Can H₅⁴⁺ as a piece of the body-centred cubic lattice hold together at any size?

Nuclei 1–5, each of charge 1, are fixed at (0,0,0), (1,1,1), (2,2,0), (3,3,1) and (4,4,2), in units of a/√3. An electron in ℝ³, at distances r₁, …, r₅ from them, has H = −½Δ − 1/r₁ − … − 1/r₅ in atomic units. Does its ground energy E(a), plus the nuclear repulsion, ever fall below hydrogen's −0.5? If the charges are multiplied by t, below which t* does some size fall under the scaled atom's −0.5t²?

Bounds are rounded outwards (lower ones down, upper ones up), with coefficients of −1/a² rounded up and sizes after "up to" rounded down. The gap comes from the printed bounds.

The point group is Cs, and no two sites are equivalent. The repulsion is u/a with u = 4/1 + 2/1.63 + 1/2 + 2/2.52 + 1/3.46, which with exact distances is between 6.8 and 6.81. So H₅⁴⁺ can be bound only where B = a(−0.5 − E) exceeds u.

Large a. For any vector field F, ‖∇ψ + Fψ‖² ≥ 0 shows that E is above the least value of W = potential + ½div F − ½F². Take F radial, of size Z(1 − r²/(0.5a)²), within 0.5a of each nucleus Z, and zero elsewhere. There the other charges Z′, at distances xa, attract by at most Φ/a + Gr/a², with Φ = Σ Z′/x and G = Σ Z′/(x(x − 0.5)). So W ≥ −Z²/2 − Φ/a − Gr/a² + (Z²r²/2 − 2Zr)/(0.5a)². Minimizing over r leaves −Z²/2 − Φ/a − (2 + 0.25G/Z)²/(0.5a²). Outside, W is harmonic, and it jumps up on leaving a sphere, so it is no lower. With exact distances and Φ and G rounded up, E is above the least of these:
site 1: Φ = 1/1 + 1/1.63 + 1/2.52 + 1/3.46 ≈ 2.3 and G = 1/(1×0.5) + 1/(1.63×1.13) + 1/(2.52×2.02) + 1/(3.46×2.96) ≈ 2.84, giving −0.5 − 2.3/a − 14.7/a²;
site 2: Φ = 2/1 + 1/1.63 + 1/2.52 ≈ 3.01 and G = 2/(1×0.5) + 1/(1.63×1.13) + 1/(2.52×2.02) ≈ 4.74, giving −0.5 − 3.01/a − 20.3/a²;
site 3: Φ = 2/1 + 1/1.63 + 1/2 ≈ 3.12 and G = 2/(1×0.5) + 1/(1.63×1.13) + 1/(2×1.5) ≈ 4.88, giving −0.5 − 3.12/a − 20.8/a²;
site 4: Φ = 2/1 + 1/1.63 + 1/2.52 ≈ 3.01 and G = 2/(1×0.5) + 1/(1.63×1.13) + 1/(2.52×2.02) ≈ 4.74, giving −0.5 − 3.01/a − 20.3/a²;
site 5: Φ = 1/1 + 1/2 + 1/2.52 + 1/3.46 ≈ 2.19 and G = 1/(1×0.5) + 1/(2×1.5) + 1/(2.52×2.02) + 1/(3.46×2.96) ≈ 2.63, giving −0.5 − 2.19/a − 14.2/a².

Small a. E rises with a (Lieb–Simon) from the united atom's −12.5, so B ≤ u up to a = 6.8/12 ≥ 0.56. Birman–Schwinger floors carry that on. They keep 4 shells of Sturmians a site, and overstate the attraction by giving all later shells the next one's strength, 1/5:
E(0.56) ≥ −5.13 covers a ≤ 6.8/4.63, so up to 1.4.
E(1.4) ≥ −2.88 covers a ≤ 6.8/2.38, so up to 2.8.
E(2.8) ≥ −1.89 covers a ≤ 6.8/1.39, so up to 4.8.
E(4.8) ≥ −1.64 covers a ≤ 6.8/1.14, so up to 5.9.
From 5.9 on, the large-a formula gives B ≤ 6.7 ≤ 6.8. So no size of this H₅⁴⁺ is bound. With 1, 2 and 3 shells the steps only get to 1.6, 3 and 4.5. It takes 4 steps with 4 shells (0.1 s) and 4 steps with 6 shells (0.4 s).

Charges times t, at size a/t, have t² times the energy and t³ times the repulsion, so t* = sup B/u. (Below it the cluster beats one atom and bare nuclei, though it may still break up in other ways.) The floors below use 10 shells, or where starred Neumann bracketing with a sphere around each nucleus. Between rows E rises, and a²E lies above its chord, being a minimum of functions linear in a. That gives a ceiling on B throughout the stretch from the row before. The last column, from Gaussians, is uncertified.
a | E ≥ | B ≤ | B ≤, throughout | B ≈
0.5 | −5.449 | 2.48 | 2.73 | 2.47
1 | −3.548 | 3.05 | 3.05 | 3.05
1.5 | −2.686 | 3.28 | 3.28 | 3.27
2 | −2.189 | 3.38 | 3.38 | 3.37
2.5 | −1.864 | 3.41 | 3.42 | 3.39
3 | −1.637 | 3.42 | 3.43 | 3.38
4 | −1.347 | 3.39 | 3.44 | 3.31
5 | −1.181 | 3.41 | 3.43 | 3.23
6 | −1.083 | 3.50 | 3.50 | 3.17
8 | −0.9892 | 3.92 | 3.92 | 3.12
10 | −0.9530 | 4.53 | 4.53 | 3.12
12 | −0.8942* | 4.74 | 4.74 | 3.11
15 | −0.7983* | 4.48 | 4.74 | 3.11
Beyond 15, the large-a formula gives B ≤ 4.51. At a = 2.5 a Sturmian trial function has E ≤ −1.843, so B reaches 3.35. The ceiling 4.74 comes from 12 ≤ a ≤ 15, where B is really about 3.11, so most of the slack there is in the floors. So 3.35/6.81 ≤ t* ≤ 4.74/6.8, or t* is in [0.491, 0.698], a gap of 42% of the lower end.